Three-spin clusters in a Heisenberg magnet on a graph of seven sites and seven bonds

Site i has spin sᵢ and spin vector Sᵢ (ħ = 1). Enclose the lowest eigenvalue E₀ of
  (a) H = 3S₁·S₂ + 3S₂·S₃ + 3S₃·S₄ + 3S₃·S₅ + 3S₃·S₆ + 2S₄·S₆ + 3S₅·S₇, with all spins 1/2
  (b) H = 3S₁·S₂ + 2S₂·S₃ + 3S₃·S₄ + 2S₃·S₅ + 3S₃·S₆ + 3S₄·S₆ + 3S₅·S₇, with all spins 1/2
  (c) H = S₁·S₂ + S₂·S₃ + 4S₃·S₄ + S₃·S₅ + 4S₃·S₆ + 4S₄·S₆ + S₅·S₇, with all spins 1/2

Bounds are rounded outwards (lower ones down, upper ones up). Percentages come from the rounded numbers as printed.

(a) Giving each term its own lowest eigenvalue, E₀ ≥ −15. On the doublets of three spins ½, the swaps 2Sᵢ·Sⱼ + ½ act as reflections in mirrors 60° apart. So a cluster with couplings u, v, w has the levels −(u + v + w)/4 ± R/2, with R² = u² + v² + w² − uv − uw − vw, and a quartet at (u + v + w)/4. Split H into these parts:
  3S₁·S₂ + 3S₂·S₃ has R² = 9 + 9 − 9 = 9, minimum −3
  3S₃·S₄ + 3S₃·S₆ + 2S₄·S₆ has R² = 9 + 9 + 4 − 9 − 6 − 6 = 1, minimum −5/2
  3S₃·S₅ + 3S₅·S₇ has R² = 9, minimum −3
So E₀ ≥ −17/2 = −8.5.

For an upper bound, take 2a + b − c + d, where a = (1,2)(3,4)(5,7), b = (1,2)(3,5)(4,7), c = (1,4)(2,3)(5,7), d = (1,2)(3,6)(5,7) are products of singlets (↑↓ − ↓↑)/√2, with the free spin up. Between two of them, Sᵢ·Sⱼ is −3/4 or 3/4 times the overlap if their bonds link i to j in an odd or even number of steps, and otherwise 0. So
  ⟨a|H|a⟩ = (3/4)(−3 − 3 − 3) = −27/4
  ⟨a|b⟩ = 1/2, ⟨a|H|b⟩ = (3/8)(−3 − 3 − 3 − 3) = −9/2
  ⟨a|c⟩ = −1/2, ⟨a|H|c⟩ = (−3/8)(−3 − 3 − 3 − 3) = 9/2
  ⟨a|d⟩ = 1/2, ⟨a|H|d⟩ = (3/8)(−3 − 3 − 3 + 2 − 3) = −15/4
  ⟨b|H|b⟩ = (3/4)(−3 − 3) = −9/2
  ⟨b|c⟩ = −1/4, ⟨b|H|c⟩ = (−3/16)(−3 − 3 − 3 − 3 − 3) = 45/16
  ⟨b|d⟩ = 1/4, ⟨b|H|d⟩ = (3/16)(−3 − 3 − 3 − 3 + 2 − 3) = −39/16
  ⟨c|H|c⟩ = (3/4)(−3 − 3) = −9/2
  ⟨c|d⟩ = −1/4, ⟨c|H|d⟩ = (−3/16)(−3 − 3 − 3 − 3 + 2 − 3) = 39/16
  ⟨d|H|d⟩ = (3/4)(−3 − 3 − 3) = −27/4
and ⟨H⟩ = [4·(−27/4) + 4·(−9/2) − 4·(9/2) + 4·(−15/4) − 9/2 − 2·(45/16) + 2·(−39/16) − 9/2 − 2·(39/16) − 27/4]/[4 + 4·(1/2) − 4·(−1/2) + 4·(1/2) + 1 − 2·(−1/4) + 2·(1/4) + 1 − 2·(−1/4) + 1] = −873/116 ≤ −7.5258.

Hence −8.5 ≤ E₀ ≤ −7.5258, a gap of 13% of the trial energy's depth below the spectrum's mean (at 0). Numerically (uncertified) E₀ ≈ −7.6133, so the lower bound has 91% of the slack.

(b) Term by term, E₀ ≥ −57/4. Split H into these parts:
  3S₁·S₂ + 2S₂·S₃ has R² = 9 + 4 − 6 = 7, minimum −5/4 − √7/2
  3S₃·S₄ + 3S₃·S₆ + 3S₄·S₆ has R² = 9 + 9 + 9 − 9 − 9 − 9 = 0, minimum −9/4
  2S₃·S₅ + 3S₅·S₇ has R² = 4 + 9 − 6 = 7, minimum −5/4 − √7/2
So E₀ ≥ −19/4 − √7 ≥ −7.3958.

For an upper bound, take 3a − 2b − 2c, where a = (1,2)(4,6)(5,7), b = (1,2)(3,5)(4,6), c = (2,3)(4,6)(5,7). So
  ⟨a|H|a⟩ = (3/4)(−3 − 3 − 3) = −27/4
  ⟨a|b⟩ = −1/2, ⟨a|H|b⟩ = (−3/8)(−3 − 2 − 3 − 3) = 33/8
  ⟨a|c⟩ = −1/2, ⟨a|H|c⟩ = (−3/8)(−3 − 2 − 3 − 3) = 33/8
  ⟨b|H|b⟩ = (3/4)(−3 − 2 − 3) = −6
  ⟨b|c⟩ = 1/4, ⟨b|H|c⟩ = (3/16)(−3 − 2 − 2 − 3 − 3) = −39/16
  ⟨c|H|c⟩ = (3/4)(−2 − 3 − 3) = −6
and ⟨H⟩ = [9·(−27/4) − 12·(33/8) − 12·(33/8) + 4·(−6) + 8·(−39/16) + 4·(−6)]/[9 − 12·(−1/2) − 12·(−1/2) + 4 + 8·(1/4) + 4] = −909/124 ≤ −7.3306.

Hence −7.3958 ≤ E₀ ≤ −7.3306, a gap of 0.89% of the trial energy's depth below the spectrum's mean (at 0). Numerically E₀ ≈ −7.3453, so the lower bound has 77% of the slack.

(c) Term by term, E₀ ≥ −12. Split H into these parts:
  S₁·S₂ + S₂·S₃ has R² = 1 + 1 − 1 = 1, minimum −1
  4S₃·S₄ + 4S₃·S₆ + 4S₄·S₆ has R² = 16 + 16 + 16 − 16 − 16 − 16 = 0, minimum −3
  S₃·S₅ + S₅·S₇ has R² = 1, minimum −1
So E₀ ≥ −5.

For an upper bound, take a + b − c, where a = (1,2)(3,5)(4,6), b = (2,3)(4,6)(5,7), c = (1,2)(4,6)(5,7). So
  ⟨a|H|a⟩ = (3/4)(−1 − 1 − 4) = −9/2
  ⟨a|b⟩ = 1/4, ⟨a|H|b⟩ = (3/16)(−1 − 1 − 1 − 4 − 1) = −3/2
  ⟨a|c⟩ = −1/2, ⟨a|H|c⟩ = (−3/8)(−1 − 1 − 4 − 1) = 21/8
  ⟨b|H|b⟩ = (3/4)(−1 − 4 − 1) = −9/2
  ⟨b|c⟩ = −1/2, ⟨b|H|c⟩ = (−3/8)(−1 − 1 − 4 − 1) = 21/8
  ⟨c|H|c⟩ = (3/4)(−1 − 4 − 1) = −9/2
and ⟨H⟩ = [−9/2 + 2·(−3/2) − 2·(21/8) − 9/2 − 2·(21/8) − 9/2]/[1 + 2·(1/4) − 2·(−1/2) + 1 − 2·(−1/2) + 1] = −54/11 ≤ −4.9090.

Hence −5 ≤ E₀ ≤ −4.9090, a gap of 1.9% of the trial energy's depth below the spectrum's mean (at 0). Numerically E₀ ≈ −4.9279, so the lower bound has 79% of the slack.